Quantum bond vibrations in an acyclic C₁₃H₁₅⁺ skeleton

In a Su–Schrieffer–Heeger model without Coulomb terms, 12 π electrons in all, each of spin ½, move on 13 carbon atoms, bonded along 1–2–3–4–5–6–7–8–9–10, 7–11–12, 11–13. The one-electron matrix h has −t on each of the 12 bonds, and each t is the coordinate of its own untruncated oscillator, with the potential (t − 1)²/κ and the quantum ω. In units of an unstrained bond's hopping, κ = 0.6 and ω = 0.2. Enclose the ground energy E, counted from the free oscillators' zero-point energy.

Bounds are rounded outwards (lower ones down, upper ones up), and both terms of a bond's energy are rounded so as to lower it. The tables' gaps come from the printed numbers.

At t = 1, det(x + h) = x(x² − 2)(x¹⁰ − 10x⁸ + 33x⁶ − 41x⁴ + 16x² − 1). The occupied Hückel levels are −2.147, −1.768, −1.414, −1.278, −0.745, −0.277, which before rounding give −15.257. A Lewis structure that doubles 1–2, 3–4, 5–6, 7–8, 9–10, 11–13, at t = 1.6, gives E ≤ −6·2.6 = −15.6.

At any geometry the electrons' energy is at least −tr|X| − μ, with X = h − μ, and tr|X| ≤ tr(A + XA⁻¹X)/2 for every matrix A > 0. That is quadratic in the t's, so H lies above a set of softened harmonic oscillators. For μ = 0 and a diagonal A, each atom adds −A/2. A bond gains −ct², with c the mean of 1/A on its two atoms, and its ground energy is −c/(1 − κc) + (ω/2)(√(1 − κc) − 1).
A = 2, as in McClelland's bound, gives E ≥ −13·1 − 12(0.7143 + 0.0164) = −21.7684. Better, take A = 1.5 on the four atoms with one bond, 2 on the seven atoms with two bonds and 2.4 on the two atoms with three bonds:
two bonds of type 1–2: c = 7/12, 1 − κc = 13/20, energy −0.8975 − 0.0194
two bonds of type 1–3: c = 13/24, 1 − κc = 27/40, energy −0.8025 − 0.0179
five bonds of type 2–2: c = 1/2, 1 − κc = 7/10, energy −0.7143 − 0.0164
two bonds of type 2–3: c = 11/24, 1 − κc = 29/40, energy −0.6322 − 0.0149
one bond of type 3–3: c = 5/12, 1 − κc = 3/4, energy −0.5556 − 0.0134
So E ≥ −(4·1.5 + 7·2 + 2·2.4)/2 − 2·0.9169 − 2·0.8204 − 5·0.7307 − 2·0.6471 − 1·0.569 = −21.3913.

From above, relaxing the bonds to t = 1 + κp, with p the bond order, moves the levels to −2.87, −2.44, −1.99, −1.82, −1.13, −0.54, at an elastic cost of 3.187. From the unrounded levels, that determinant gives E ≤ −18.383, and mixing in states with one phonon and one electron–hole pair gives E ≤ −18.446 (30 ms). The unrounded levels' HOMO–LUMO gap goes from 0.277 to 0.536. The tables give upper minus lower bound relative to the upper bound's gain over Hückel, here 3.189. The choice A = |X|, with μ at the Fermi level, makes the inequality exact at one geometry. At the relaxed one its diagonal is 1.40, 1.92, 1.74, 1.80, 1.79, 1.75, 2.06, 1.68, 1.92, 1.38, 2.25, 1.07, 1.07. The first two rows are worked above, and the last bound is a separate certificate with a full matrix A.
A | E ≥ | gap
a number | −21.7684 | 104%
by number of bonds | −21.3913 | 92%
|X| with every t ≈ 1.38 | no bound: the oscillators are unstable | undefined
|X| at the relaxed geometry | no bound: the oscillators are unstable | undefined
optimized (20 ms) | −18.795 | 11%

The optimized A leaves frequencies of 0.32, 0.56, 0.58, 0.61, 0.64, 0.70, 0.75, 0.79, 0.82, 0.83, 0.84, 0.86 times ω. Against the determinant it loses 0.412, 11% of that in the potential's minimum and 89% in zero-point energy, while the phonon admixture gains 0.063. Uncertified:
bonds | Hückel p | relaxed t | mean t in the lower bound
1–2 | 0.86 | 1.54 | 1.52
2–3 | 0.50 | 1.25 | 1.27
3–4 | 0.75 | 1.49 | 1.46
4–5 | 0.54 | 1.27 | 1.30
5–6 | 0.74 | 1.49 | 1.44
6–7 | 0.50 | 1.26 | 1.29
7–8 | 0.70 | 1.47 | 1.42
7–11 | 0.36 | 1.19 | 1.19
8–9 | 0.51 | 1.26 | 1.28
9–10 | 0.85 | 1.54 | 1.52
11–12, 11–13 | 0.66 | 1.40 | 1.39

one change | range of relaxed t | E ≥, relaxed A | E ≥, optimized A | E ≤ | gap
ω = 0.03 | as above | unstable | −18.457 | −18.393 | 2.0%
ω = 0.3 | as above | unstable | −18.973 | −18.474 | 16%
ω = 0.5 | as above | unstable | −19.305 | −18.523 | 24%
ω = 1 | as above | unstable | −20.050 | −18.621 | 42%
κ = 0.1 | 1.04 to 1.09 | −15.863 | −15.859 | −15.784 | 14%
κ = 0.2 | 1.07 to 1.18 | −16.464 | −16.452 | −16.312 | 13%
κ = 0.3 | 1.10 to 1.27 | −17.066 | −17.041 | −16.843 | 12%
κ = 1.2 | 1.33 to 2.13 | unstable | −22.309 | −21.722 | 9.1%
κ = 1.5 | 1.38 to 2.43 | unstable | −24.083 | −23.393 | 8.5%